A lower bound from overlapping impurity models for a 16-site piece of the square lattice in the Hubbard model

The sites, with one orbital each, lie on a square grid:

 1   2
 3   4   5   6   7   8
 9  10  11  12  13  14
                15  16

The 22 nearest-neighbour bonds are 1–2, 3–4–5–6–7–8, 9–10–11–12–13–14, 15–16, 1–3, 2–4, 3–9, 4–10, 5–11, 6–12, 7–13, 8–14, 13–15 and 14–16. The Hamiltonian is H = −t Σ hᵢⱼ + U Σ nᵢ↑nᵢ↓, where hᵢⱼ = Σσ (c†ᵢσ cⱼσ + h.c.) hops along a bond. Here t = 1 and U = 1, so energies are in units of t.

We bound E₀, the lowest energy of this finite lattice model with 15 electrons, by writing H as small impurity models plus free electrons.

Bounds are rounded outwards (lower ones down, upper ones up). Gaps and their percentages come from the printed numbers.

The one-electron levels are ±2.940, ±2.577, ±1.838, ±1.254, ±0.971, ±0.797, ±0.388 and ±0.191, so 15 free electrons leave an open shell, with one in the orbital at −0.191. The best determinant found gives −18.224 and a matrix-product state of bond dimension 320 gives E₀ ≤ −18.478. The difference, 0.254, serves as the correlation energy.

Let P be the spin-summed density matrix of free electrons at a temperature τ. For τ = 0.3, the best of seven tried for single sites, the chemical potential is −0.15 and the occupations, each rounded from its full value, are over 1.99 (×2), 1.99, 1.95, 1.88, 1.79, 1.38, 1.07, 0.49, 0.29, 0.08, 0.05, 0.02 and under 0.01 (×3). In P, site i is tied to just one other orbital, its bath fᵢ ∝ Σ Pᵢⱼcⱼ over j ≠ i. Since n↑n↓ = 0.5(n − 1)² + 0.5(n − 1), we take from H, for each site, the two-orbital piece 0.5(nᵢ − 1)² − vΣσ(c†ᵢσfᵢσ + h.c.) + a(nᵢ − 1) + b(Σσ f†ᵢσfᵢσ − 1), with fᵢ normalized. What remains has no interaction, and the lowest energies of all the parts add up to a lower bound, although the fᵢ overlap. A piece's lowest energy is taken over all electron numbers. Below, fᵢ is row i of 100P, rounded and without its smallest entries, for the first of the equivalent sites; v, a and b are tuned; and the slack is the piece's mean in the symmetry-averaged trial state less its bound.

sites | fᵢ ∝ | v | a | b | energy ≥ | slack
1, 16 | 60c₂ + 51c₃ − 23c₁₀ − 13c₅ + 13c₁₂ + 6c₄ − 5c₁₁ − 3c₇ + 3c₁₃ − 3c₁₅ | 0.23 | 0.26 | 0.17 | −0.2763 | 0.059
2, 15 | 60c₁ + 48c₄ − 31c₉ − 8c₆ + 6c₃ − 5c₁₁ + 5c₁₃ + 4c₅ − 3c₁₀ − 3c₁₆ | 0.26 | 0.24 | 0.15 | −0.3298 | 0.054
3, 14 | 59c₉ + 51c₁ + 26c₄ − 18c₁₁ + 6c₂ + 5c₆ + 5c₁₀ − 3c₅ − 3c₈ | 0.23 | 0.26 | 0.17 | −0.2763 | 0.061
4, 13 | 49c₅ + 48c₂ + 35c₁₀ + 26c₃ − 21c₁₂ + 6c₁ + 5c₁₅ + 4c₁₁ − 4c₁₃ + 3c₁₆ | 0.21 | 0.28 | 0.15 | −0.2449 | 0.069
5, 12 | 51c₆ + 49c₄ + 36c₁₁ − 21c₉ − 21c₁₃ − 13c₁ + 13c₁₆ + 4c₂ + 4c₁₀ − 3c₃ + 3c₁₂ | 0.32 | 0.16 | 0.08 | −0.4393 | 0.048
6, 11 | 51c₅ + 49c₇ + 36c₁₂ − 22c₁₀ − 18c₁₄ − 8c₂ + 5c₃ − 5c₁₅ − 5c₁₆ + 4c₁₃ − 3c₉ + 3c₁₁ | 0.29 | 0.2 | 0.09 | −0.3858 | 0.059
7, 10 | 55c₈ + 49c₆ + 35c₁₃ − 23c₁₆ − 22c₁₁ + 7c₉ + 5c₁₄ + 4c₁₂ − 3c₁ − 3c₁₀ − 3c₁₅ | 0.27 | 0.3 | 0.22 | −0.3521 | 0.057
8, 9 | 59c₁₄ + 55c₇ − 31c₁₅ − 21c₁₂ + 7c₁₀ − 3c₃ − 3c₁₁ | 0.39 | 0.31 | 0.25 | −0.5703 | 0.028

The 16 pieces add up to at least −5.7496. H's one-body matrix less theirs has eigenvalues e = −2.7431, −2.4803, −1.6013, −1.1146, −0.8083, −0.6243, −0.3625, −0.3621, −0.3597, −0.3570, −0.1634, −0.1618, 0.2194, 0.8607, 1.5450 and 1.9333, and the remainder is Σ e(n − 1) over those orbitals, plus (U/2)(15 − 16) = −0.5. With 15 electrons Σ e(n − 1) is at least −13.251, so E₀ ≥ −0.5 − 13.251 − 5.7496 = −19.5006. The 16 pieces' slacks add up to 0.870, which is 85% of the 1.0226 between this and the upper bound.

With P unrounded, τ sets how far the baths reach. A piece can also be a bond with its baths (orthogonalized to it and each other), any one-body terms and tuned shares of U. Each bound is found and verified in about 0.2 s for sites and 1.2 s for bonds, and gaps are shares of the correlation energy.

τ | neighbours' share of Σ Pᵢⱼ², i ≠ j | E₀ ≥ from 16 sites | gap | E₀ ≥ from 22 bonds | gap
0.1 | 79% | −19.563 | 427% | −19.101 | 245%
0.2 | 83% | −19.491 | 399% | −19.065 | 231%
0.3 | 87% | −19.482 | 395% | −19.061 | 230%
0.5 | 92% | −19.668 | 469% | −19.097 | 244%
0.7 | 96% | −19.854 | 542% | −19.150 | 265%
1 | 98% | −20.031 | 611% | −19.200 | 284%
2 | 99.7% | −20.232 | 691% | −19.260 | 308%

Without baths, the bounds and gaps are −21.722 (1277%) for sites, −21.030 (1005%) for bonds, −20.335 (731%) for triples and −19.755 (503%) for connected sets of four. At best, −19.061 ≤ E₀ ≤ −18.478. At other U, the best of those temperatures give:

U | best determinant | E₀ ≤ | τ | E₀ ≥ from sites | gap | τ | E₀ ≥ from bonds | gap
0.5 | −19.971 | −20.034 | 0.1 | −20.467 | 687% | 0.2 | −20.281 | 392%
2 | −14.772 | −15.758 | 0.5 | −17.889 | 216% | 0.7 | −16.908 | 117%
4 | −10.016 | −11.835 | 0.7 | −15.636 | 209% | 1 | −13.668 | 101%
8 | −6.284 | −7.984 | 2 | −12.859 | 287% | 2 | −10.504 | 148%